Euler–Rayleigh sums for a finite-range well in two dimensions

(a) A particle in two dimensions has H = p² − λv, with ħ = 1, v = (1 − r²)² for r < 1 and v = 0 beyond. Enclose the coupling λ₁ above which it has a negative level with angular momentum ℓ = 1. Also bound the next such coupling λ₂ with the same symmetry.
(b) As in (a), with ℓ = 2.

Bounds are rounded outwards (lower ones down, upper ones up). Gaps and percentages come from the rounded numbers as printed.

(a) Writing ψ = re^(iθ)f(r) makes f a radial function in 4 dimensions, with ∇²f = f″ + 3f′/r and weight r³. At zero energy f ∝ 1/r² outside, so f′(1) = −2f(1). The regular solution of −∇²f = λvf is Σ(−λ)ᵏfₖ, with f₀ = 1, and each rⁿ in vfₖ puts rⁿ⁺²/((n + 2)(n + 4)) into fₖ₊₁. With cₖ = fₖ(1) + fₖ′(1)/2, Σ(−λ)ᵏcₖ is entire of order ½ and equals Π(1 − λ/λⱼ). Newton's identities give sₖ = Σλⱼ⁻ᵏ, and sₖ^(−1/k) < λ₁ < sₖ₋₁/sₖ.

Order 1:
  f₁ = r²/8 − r⁴/12 + r⁶/48
  c₁ = 1/4 − 1/4 + 1/12 = 1/12
  s₁ = c₁ = 1/12
so λ₁ ≥ 12.

Order 2:
  f₂ = r⁴/192 − r⁶/144 + r⁸/256 − r¹⁰/960 + r¹²/8064
  c₂ = 1/64 − 1/36 + 5/256 − 1/160 + 1/1152 = 23/11520
  s₂ = c₁s₁ − 2c₂ = 1/144 − 23/5760 = 17/5760
so λ₁ ≥ 18.4 and λ₁ ≤ 28.24.

Order 3:
  f₃ = r⁶/9216 − r⁸/4608 + 53r¹⁰/276480 − 13r¹²/138240 + 493r¹⁴/18063360 − 13r¹⁶/2903040 + r¹⁸/2903040
  c₃ = 1/2304 − 5/4608 + 53/46080 − 91/138240 + 493/2257920 − 13/322560 + 1/290304 = 227/10160640
  s₃ = c₁s₂ − c₂s₁ + 3c₃ = 17/69120 − 23/138240 + 227/3386880 = 331/2257920
so λ₁ ≥ 18.965 and λ₁ ≤ 20.133.

So 18.965 ≤ λ₁ ≤ 20.133, a gap of 6.1% of λ₁ itself. Numerically (uncertified) λ₁ ≈ 19.0554. On the same scale the lower bounds 12.000, 18.400 and 18.965 miss it by 37%, 3.4% and 0.47%, and the upper bounds 28.240 and 20.133 by 48% and 5.7%.

Removing the first term from s₂, which works best, gives λ₂ ≥ (17/5760 − 1/20.133²)^(−1/2) ≥ 45.4, against about 81.0 (uncertified).

(b) Writing ψ = r²e^(2iθ)f(r) makes f a radial function in 6 dimensions, with ∇²f = f″ + 5f′/r and weight r⁵. At zero energy f ∝ 1/r⁴ outside, so f′(1) = −4f(1). The regular solution of −∇²f = λvf is Σ(−λ)ᵏfₖ, with f₀ = 1, and each rⁿ in vfₖ puts rⁿ⁺²/((n + 2)(n + 6)) into fₖ₊₁. With cₖ = fₖ(1) + fₖ′(1)/4, Σ(−λ)ᵏcₖ is entire of order ½ and equals Π(1 − λ/λⱼ).

Order 1:
  f₁ = r²/12 − r⁴/16 + r⁶/60
  c₁ = 1/8 − 1/8 + 1/24 = 1/24
  s₁ = c₁ = 1/24
so λ₁ ≥ 24.

Order 2:
  f₂ = r⁴/384 − 11r⁶/2880 + 3r⁸/1280 − 23r¹⁰/33600 + r¹²/11520
  c₂ = 1/192 − 11/1152 + 9/1280 − 23/9600 + 1/2880 = 37/57600
  s₂ = c₁s₁ − 2c₂ = 1/576 − 37/28800 = 13/28800
so λ₁ ≥ 47 and λ₁ ≤ 92.4.

Order 3:
  f₃ = r⁶/23040 − 13r⁸/138240 + 29r¹⁰/322560 − 1853r¹²/38707200 + 383r¹⁴/25401600 − 173r¹⁶/64512000 + r¹⁸/4561920
  c₃ = 1/9216 − 13/46080 + 29/92160 − 1853/9676800 + 383/5644800 − 173/12902400 + 1/829440 = 4241/812851200
  s₃ = c₁s₂ − c₂s₁ + 3c₃ = 13/691200 − 37/1382400 + 4241/270950400 = 139/18063360
so λ₁ ≥ 50.6 and λ₁ ≤ 58.7.

So 50.6 ≤ λ₁ ≤ 58.7, a gap of 16% of λ₁ itself. Numerically (uncertified) λ₁ ≈ 51.68. On the same scale the lower bounds 24.0, 47.0 and 50.6 miss it by 54%, 9.1% and 2.1%, and the upper bounds 92.4 and 58.7 by 79% and 14%.

Removing the first term from s₂, which works best, gives λ₂ ≥ (13/28800 − 1/58.7²)^(−1/2) ≥ 78.7, against about 138.1 (uncertified).